A particle in a polyiamond of 34 triangles

·· ·· ·· ▼A ▲B ▼C ▲D ·· ·· ·· ··
·· ·· ·· ▲E ▼F ▲G ▼H ▲I ▼J ▲K ▼L
▲M ▼N ▲O ▼P ▲Q ▼R ▲S ▼T ▲U ▼V ··
▼W ▲X ▼Y ▲Z ▼a ▲b ▼c ▲d ▼e ▲f ▼g
·· ·· ·· ·· ·· ·· ·· ·· ·· ▼h ··

These equilateral triangles of side 1 are joined along their common edges. Bound the lowest eigenvalue λ₁ of the continuum −∇² with hard walls. Is the uncorrected Crouzeix–Raviart level a lower bound?

Bounds are rounded outwards (lower ones down, upper ones up), and the tabulated levels μ are rounded down. Gaps and percentages come from the printed numbers.

The area is 17√3/2, so Faber–Krahn gives λ₁ ≥ 1.234. Along the three lattice directions, chord lengths ℓ are at most (5, 4, 4) in H and R; (6, 5, 3) in e; (4, 4, 4) in F and G. Each chord costs at least π²/ℓ², |∇ψ|² is 2/3 of the three squared derivatives' sum, and no triangle, listed or not, has a smaller Σ1/ℓ² than the first, so λ₁ ≥ (2π²/3)(1/25 + 1/16 + 1/16) ≥ 1.085.

Crouzeix–Raviart functions are linear on each triangle and match only at edge midpoints. Their lowest level μ obeys μu = 16u − 4s, where s sums u over the other edges of an edge's two triangles. By Collatz–Wielandt, the largest s/u for any positive u on the 41 inner edges bounds μ from below:

edge | u | s | s/u ≤
AB | 20 | 24 + 46 = 70 | 3.500
BC | 24 | 20 + 46 + 20 = 86 | 3.584
BF | 46 | 20 + 24 + 46 + 74 = 164 | 3.566
CD | 20 | 24 + 48 = 72 | 3.600
DH | 48 | 20 + 80 + 71 = 171 | 3.563
EF | 46 | 46 + 45 + 74 = 165 | 3.587
EP | 45 | 46 + 47 + 69 = 162 | 3.600
FG | 74 | 46 + 46 + 80 + 95 = 267 | 3.609
GH | 80 | 48 + 74 + 95 + 71 = 288 | 3.600
GR | 95 | 74 + 80 + 91 + 98 = 343 | 3.611
HI | 71 | 48 + 80 + 48 + 78 = 254 | 3.578
IJ | 48 | 71 + 78 + 23 = 172 | 3.584
IT | 78 | 71 + 48 + 90 + 72 = 281 | 3.603
JK | 23 | 48 + 13 + 22 = 83 | 3.609
KL | 13 | 23 + 22 = 45 | 3.462
KV | 22 | 23 + 13 + 40 = 76 | 3.455
MN | 8 | 4 + 24 = 28 | 3.500
MW | 4 | 8 + 6 = 14 | 3.500
NO | 24 | 8 + 47 + 31 = 86 | 3.584
OP | 47 | 45 + 24 + 31 + 69 = 169 | 3.596
OY | 31 | 24 + 47 + 17 + 24 = 112 | 3.613
PQ | 69 | 45 + 47 + 91 + 66 = 249 | 3.609
QR | 91 | 95 + 69 + 66 + 98 = 328 | 3.605
Qa | 66 | 69 + 91 + 37 + 41 = 238 | 3.607
RS | 98 | 95 + 91 + 90 + 77 = 353 | 3.603
ST | 90 | 78 + 98 + 77 + 72 = 325 | 3.612
Sc | 77 | 98 + 90 + 45 + 44 = 277 | 3.598
TU | 72 | 78 + 90 + 40 + 49 = 257 | 3.570
UV | 40 | 22 + 72 + 49 = 143 | 3.575
Ue | 49 | 72 + 40 + 35 + 30 = 177 | 3.613
WX | 6 | 4 + 17 = 21 | 3.500
XY | 17 | 31 + 6 + 24 = 61 | 3.589
YZ | 24 | 31 + 17 + 37 = 85 | 3.542
Za | 37 | 66 + 24 + 41 = 131 | 3.541
ab | 41 | 66 + 37 + 45 = 148 | 3.610
bc | 45 | 77 + 41 + 44 = 162 | 3.600
cd | 44 | 77 + 45 + 35 = 157 | 3.569
de | 35 | 49 + 44 + 30 = 123 | 3.515
ef | 30 | 49 + 35 + 12 + 12 = 108 | 3.600
fg | 12 | 30 + 12 = 42 | 3.500
fh | 12 | 30 + 12 = 42 | 3.500

So μ ≥ 16 − 4×112/31 = 48/31, from OY. Liu's bound 1/λ₁ ≤ 1/μ + (0.1893h)² allows for what such functions miss on triangles of side h. With h = 1 it gives λ₁ ≥ 1.466. From above, take a continuous piecewise linear ψ with these values on the lattice with h = 1/2, where dots lie on the wall:

             ·   ·   ·   ·   ·
               ·   2   5   4   ·
                 ·   8  10   8   ·   ·   ·   ·   ·
               ·   9  14  15  12   8   4   2   ·
     ·   ·   ·   9  16  19  19  15   9   4   ·
   ·   1   4   8  14  19  20  18  13   6   ·
 ·   1   3   6  10  14  16  16  13   8   ·   ·   ·
   ·   1   3   5   7   9   9   8   6   3   1   ·
     ·   ·   ·   ·   ·   ·   ·   ·   ·   1   ·
                                       ·   ·
                                         ·

With Σψ² = 5395 and Σψψ′ = 14366 over neighbouring pairs, λ₁ ≤ 32(16185 − 14366)/(16185 + 14366) ≤ 1.906. On finer meshes, the same two methods give:

h | edges | μ | lower | upper | gap/upper | time
1/2 | 184 | 1.7356 | 1.709 | 1.894 | 9.8% | 10 ms
1/4 | 776 | 1.77538 | 1.7683 | 1.8263 | 3.2% | 20 ms
1/8 | 3184 | 1.7890 | 1.7872 | 1.8061 | 1.0% | 50 ms
1/16 | 12896 | 1.793796 | 1.79334 | 1.79975 | 0.36% | 0.6 s (also bounding λ₂ to λ₅)

Given λ₂ ≥ 3.64 from the last mesh, Lehmann–Goerisch with 2497 quartic functions narrows this to 1.796495 ≤ λ₁ ≤ 1.796517.

At h = 1, μ ≈ 1.621. With λ₁ ≈ 1.79651, and from h = 1 to 1/16, μ/λ₁ − 1 is −9.8%, −3.4%, −1.2%, −0.42% and −0.15%. So μ isn't seen to exceed λ₁ on these meshes, though only Liu's term guarantees a bound. That term accounts for 30% of the slack at h = 1/2 and 14% at 1/16.